Delsarte–Yudin and Cohn–Woo three-point bounds for 41 particles on the sphere S⁴ with the Riesz repulsion 1/r⁶

N = 41 classical particles lie on the unit sphere in ℝ⁵, and r is the chord between two. The energy E sums 1/r⁶ over all 820 pairs, and E₀ is its minimum.

Bounds are rounded outwards (lower ones down, upper ones up). The percentages that pairs and triples leave or close come from the printed bounds, and shares of the slack are rounded so that they add up.

With t = x·y = 1 − r²/2, a pair has f(t) = 1/(2 − 2t)³. The zonal polynomials of S⁴ are P₁ = t, P₂ = (5t² − 1)/4, P₃ = (7t³ − 3t)/4, P₄ = (21t⁴ − 14t² + 1)/8, P₅ = (33t⁵ − 30t³ + 5t)/8, P₆ = (429t⁶ − 495t⁴ + 135t² − 5)/64, … By the addition theorem, each structure factor S_k = 1 + (2/41) Σ_pairs P_k(t) is a sum of squares. For h = Σ c_k P_k,
E = 840.5 c₀ − 20.5 h(1) + Σ_pairs (f − h) + 20.5 Σ_(k≥1) c_k S_k,
so E₀ ≥ 840.5 c₀ − 20.5 h(1) if h ≤ f and c₁, c₂, … ≥ 0.

Where should h touch f? The uniform moments are ⟨t^j⟩ = 0, 1/5, 0, 3/35, 0, 1/21, … If S₁ to S_m vanished, a particle's 40 partners would have Σ t^j = 41⟨t^j⟩ − 1 = −1, 36/5, −1, 88/35, −1, 20/21, … up to j = m. Rule m, the Gauss or Radau quadrature for these sums, puts w partners at each root t of a polynomial. As f's derivatives are nonnegative, its Hermite interpolant there is an h ≤ f. Each has c_k ≥ 0, and proves E₀ ≥ 20.5 Σ w f. The last column is the rule's own 1 + Σ w P_(m+1)(t), which no real configuration can make negative. All entries are calculated from the unrounded t and w.
m | polynomial | t (w) | f(t) | lower bound | S_(m+1)
1 | 40t + 1 | −1/40 (40) | 0.1161 | 95 | −9.0
2 | (t + 1)(195t − 31) | −1 (6.35), 0.159 (33.65) | 0.01563, 0.2101 | 146 | −9.1
3 | 175t² + 20t − 31 | −0.482 (18.49), 0.368 (21.51) | 0.03841, 0.4942 | 232.5 | −3.0
4 | (t + 1)(217t² − 22t − 31) | −1 (1.66), −0.331 (20.86), 0.432 (17.48) | 0.01563, 0.05305, 0.6823 | 267.7 | −2.0
5 | 147t³ + 70t² − 43t − 10 | −0.746 (5.73), −0.196 (19.17), 0.466 (15.1) | 0.02348, 0.07310, 0.8194 | 285.0 | 1.3
At m = 6, the rule has a root outside (−1, 1). Rule 5 has S₇ = 3.7, S₈ = 0.50, S₉ = −0.91, S₁₀ = 1.4, S₁₁ = 1.3. Imposing S_k ≥ 0 up to k = 20 gives 287.18.

For an explicit h of degree 5, round the nodes to −0.75, −0.75, −0.2, −0.2, 0.45, 0.45 (doubled where h is tangent). Calculated unrounded and shown to 4 decimals, f's divided differences are
order 0: 0.0233, 0.0233, 0.0723, 0.0723, 0.7513, 0.7513
order 1: 0.04, 0.0891, 0.1808, 1.0446, 4.0981
order 2: 0.0893, 0.1668, 1.3288, 4.6977
order 3: 0.1408, 0.9684, 5.1829
order 4: 0.6896, 3.5121
order 5: 2.352
h = 0.0233 + 0.04(t + 0.75) + 0.0893(t + 0.75)² + 0.1408(t + 0.75)²(t + 0.2) + 0.6896(t + 0.75)²(t + 0.2)² + 2.352(t + 0.75)²(t + 0.2)²(t − 0.45)
= 0.1111 + 0.2432t + 0.5556t² + 2.2685t³ + 4.1001t⁴ + 2.352t⁵
= 0.5737 + 1.7755 P₁ + 2.6312 P₂ + 2.5181 P₃ + 1.5619 P₄ + 0.5702 P₅.
Here f − h = (t + 0.75)²(t + 0.2)²(t − 0.45)² f⁽⁶⁾(ξ)/720 ≥ 0, h(1) = 9.631 and E₀ ≥ 284.

Could real particles follow rule 5? Call its shells A, B, C. The polynomials ℓ_a = Σ ℓ_ak P_k that are 1 on shell a and 0 on the others are 0.1632 − 0.4047 P₁ + 1.1998 P₂, 0.405 − 0.7703 P₁ − 2.1979 P₂, 0.4318 + 1.1751 P₁ + 0.9981 P₂. Sums of their products would be uniform averages, so a pair in shell c, at t, would carry 41 Σ ℓ_ak ℓ_bk P_k(t)/n_k − ℓ_a(1)δ_bc − ℓ_b(1)δ_ac triangles with the other sides a and b, where n_k = 1, 5, 14 counts harmonics. The table uses the unrounded t and ℓ, and takes each triangle on one of its sides.
ab on c | Gram determinant | count
AA on A | −1.5 | 0.053
AB on A | −0.37 | −0.077
AC on A | 0.188 | 4.757
BB on A | 0.31 | 9.402
BC on A | 0.324 | 9.844
CC on A | −0.314 | 0.497
BB on B | 0.87 | 8.04
BC on B | 0.742 | 7.317
CC on B | 0.443 | 4.837
CC on C | 0.551 | 7.768
The count is negative for AB on A. The count is positive, although a negative determinant forbids the triangle, for AA on A and CC on A.

For three distinct particles x, y, z let u = x·y, v = x·z, p = y·z − uv and q = (1 − u²)(1 − v²). The zonal polynomials of the azimuths about x become Q₀ = 1, Q₁ = p, Q₂ = (4p² − q)/3, Q₃ = 2p³ − pq, Q₄ = (16p⁴ − 12p²q + q²)/5, Q₅ = (16p⁵ − 16p³q + 3pq²)/3, … Averaged over triples, M_k[i, j] = 39⟨u^i v^j Q_k⟩ + ⟨u^(i+j) (1 − u²)^k⟩ is positive semidefinite, by the same addition theorem, and the Gram determinant requires q ≥ p². A semidefinite program adds this up to total degree D, and interval arithmetic verifies its bound.
D | moments | nearest shells t (w) with w > 0.06, uncertified | lower bound | seconds
10 | 66 | −0.79 (4.2), −0.4 (7.4), −0.12 (13.8), 0.47 (14.6) | no gain | 0.3
12 | 101 | …, −0.42 (6.3), −0.16 (12.2), −0.03 (2.8), 0.43 (1.7), 0.48 (12.9) | 287.65 | 0.7
14 | 146 | …, −0.33 (8.2), −0.11 (11.4), 0.24 (0.8), 0.47 (14.1), 0.61 (0.1) | 288.71 | 4.6
16 | 203 | …, −0.42 (4.1), −0.23 (10.4), −0.03 (6.3), 0.34 (1.3), 0.48 (13.3) | 289.62 | 28

The best of 1000 numerical descents has, numerically, 9 kinds of site, with t from −0.873 to 0.557. Its verified energy gives 289.62 ≤ E₀ ≤ 296.21. Pairs alone leave 3.0% of the upper bound. Triples close 0% of that at D = 10, 5.2% at D = 12, 16.9% at D = 14 and 27.0% at D = 16, leaving 2.2%.

At D = 14 the gain over pairs (uncertified) falls to 77% without M₀, 13% without M₁, 30% without M₂, 54% without M₃, 94% without M₄ and 82% without M₅. It stays above 95% without q ≥ p². These tests don't cover the other constraints. At D = 16, S₁ to S₉ are 0, 0.0016, 0, 0.010, 0.0012, 1.7, 2.8, 0.71, 0.0067 in the relaxed optimum (where 0 means under 10⁻⁴) and 1.8×10⁻⁵, 0.00018, 0.0012, 0.017, 0.086, 1.8, 2.5, 0.53, 0.43 in the trial. On the trial, the certificate's slack comes from penalized triangles (31%), M₄ (19%), M₃ (15%), M₂ (11%), M₅ (11%) and smaller terms (13%). No pair's slack can exceed the gap, so interval bounds on it show that a ground state has every r ≥ 0.53.